Electron capture from Li²⁺ (n = 3) into Si¹³⁺ (n = 10)

An electron in ℝ³ has H = −½Δ − 14/r_A − 3/r_B in atomic units, with A and B fixed R apart. In ξ = (r_A+r_B)/R and η = (r_B−r_A)/R, the level 12oσ of SiLi¹⁶⁺ has axial angular momentum m = 0, no node in ξ and 11 nodes in η, and 13qσ has one more in η (the names are those of the united atom). How close do their energies E come for 20 ≤ R ≤ 30?

Bounds are rounded outwards (lower ones down, upper ones up). Percentages and the tables' bounds on the gap come from the printed numbers.

A's n = 10 parabolic state with n₁ = 0, n₂ = 9 has E ≈ −49/50 − 3/R − 405/(14R²) − 296.2/R³, and B's n = 3 state with n₂ = 2 has E ≈ −1/2 − 14/R − 42/R² − 112/R³. To order 1/R these uncertified curves meet at 11/(12/25) = 22.9, and with all their terms at 23.4. Their combinations have 9 + 2 = 11 or 12 nodes in η.

With E = −2p²/R², 2r_Ar_B(H−E) is the sum of X = −∂(ξ²−1)∂ + p²(ξ²−1) − 17Rξ on ξ > 1 and Y = −∂(1−η²)∂ + p²(1−η²) − 11Rη on |η| < 1. Both levels use X's lowest eigenvalue α, with Y's twelfth or 13th β. Those never coincide, so 12oσ and 13qσ can't cross. As α + β grows with p and vanishes at a level, the level is above a trial energy exactly when α + β > 0 there. On Laguerre and Legendre series, X and Y are diagonal plus a sum of squares. Dropping the squares beyond a cut gives exact floors under α and β, and zeroing the coefficients beyond it gives ceilings.
At R = 23.7 and p = 18.3, 12oσ has α ≤ −378 and β ≤ 374, so α + β ≤ −4, and 13qσ has α ≥ −378.2 and β ≥ 379.7, so α + β ≥ 1.5. In Y, 334.9(1−η²) − 260.7η crests at η = −0.39 with the value 385.6, 12.0 above 12oσ's β ≈ 373.6, so the electron has to tunnel from B to A.

At 23.7, cuts at N Laguerre and L Legendre terms give:
N | L | 12oσ | 13qσ | apart by at least | time
2 | 18 | [−4.20, −1.13] | [−3.44, −1.01] | overlap | 20 ms
2 | 20 | [−2.66, −1.18] | [−1.99, −1.07] | overlap | 20 ms
3 | 23 | [−1.73, −1.19] | [−1.41, −1.14] | overlap | 20 ms
3 | 26 | [−1.235, −1.206] | [−1.189, −1.178] | 0.017 | 20 ms
3 | 29 | [−1.2142, −1.2123] | [−1.1835, −1.1819] | 0.0288 | 20 ms
4 | 32 | [−1.2127, −1.2126] | [−1.1822, −1.1820] | 0.0304 | 20 ms

From 20 to 30 the two trade places. The last column has each one's probability (uncertified) of being on B's side of the crest in Y's potential.
R | 12oσ | 13qσ | gap ≤ | on B
20 | [−1.36, −1.35] | [−1.25, −1.24] | 0.12 | 0.65, 0.32
22 | [−1.269, −1.268] | [−1.218, −1.217] | 0.052 | 0.55, 0.40
23.7 | [−1.21265, −1.21264] | [−1.18209, −1.18208] | 0.0306 | 0.21, 0.73
25 | [−1.186, −1.185] | [−1.147, −1.146] | 0.040 | 0.03, 0.91
28 | [−1.149, −1.148] | [−1.067, −1.066] | 0.083 | <0.01, 0.98
30 | [−1.14, −1.13] | [−1.03, −1.02] | 0.12 | <0.01, 0.99

A table says nothing between its rows, but the product RE falls as R grows, by the virial theorem. So on a stretch [x, y] the gap is at least (y × 13qσ's floor at y − x × 12oσ's ceiling at x)/y. For instance,
on [27.7, 30], (27.7×1.151 − 30×1.023)/30 ≥ 0.0397;
on [26.3, 27.7], (26.3×1.167 − 27.7×1.074)/27.7 ≥ 0.0340;
on [25.35, 26.3], (25.35×1.18 − 26.3×1.11)/26.3 ≥ 0.0273;
on [23.94, 24.29], (23.94×1.206 − 24.29×1.167)/24.29 ≥ 0.0216;
on [23.62, 23.94], (23.62×1.214 − 23.94×1.176)/23.94 ≥ 0.0217;
on [23.28, 23.62], (23.28×1.224 − 23.62×1.185)/23.62 ≥ 0.0213;
on [21.1, 22.21], (21.1×1.305 − 22.21×1.215)/22.21 ≥ 0.0247;
on [20, 21.1], (20×1.351 − 21.1×1.234)/21.1 ≥ 0.0465.
12 stretches prove a gap of at least 0.0200, 25 stretches (0.8 s) prove 0.0280, and 53 stretches (1.9 s) prove 0.0300. So the least gap is in [0.0300, 0.0306], which fixes it to 2.0%; its top end is 6.1% of Li²⁺'s n = 3 binding energy.

The slopes of the two series differ by 11/R² + 26.1/R³ − 553/R⁴ = 0.0198 at R = 23.7. With that, Landau–Zener theory (no bound) gives even odds of capture in one passage at the radial speed π(0.0306)²/(2 ln 2 × 0.0198) = 0.11.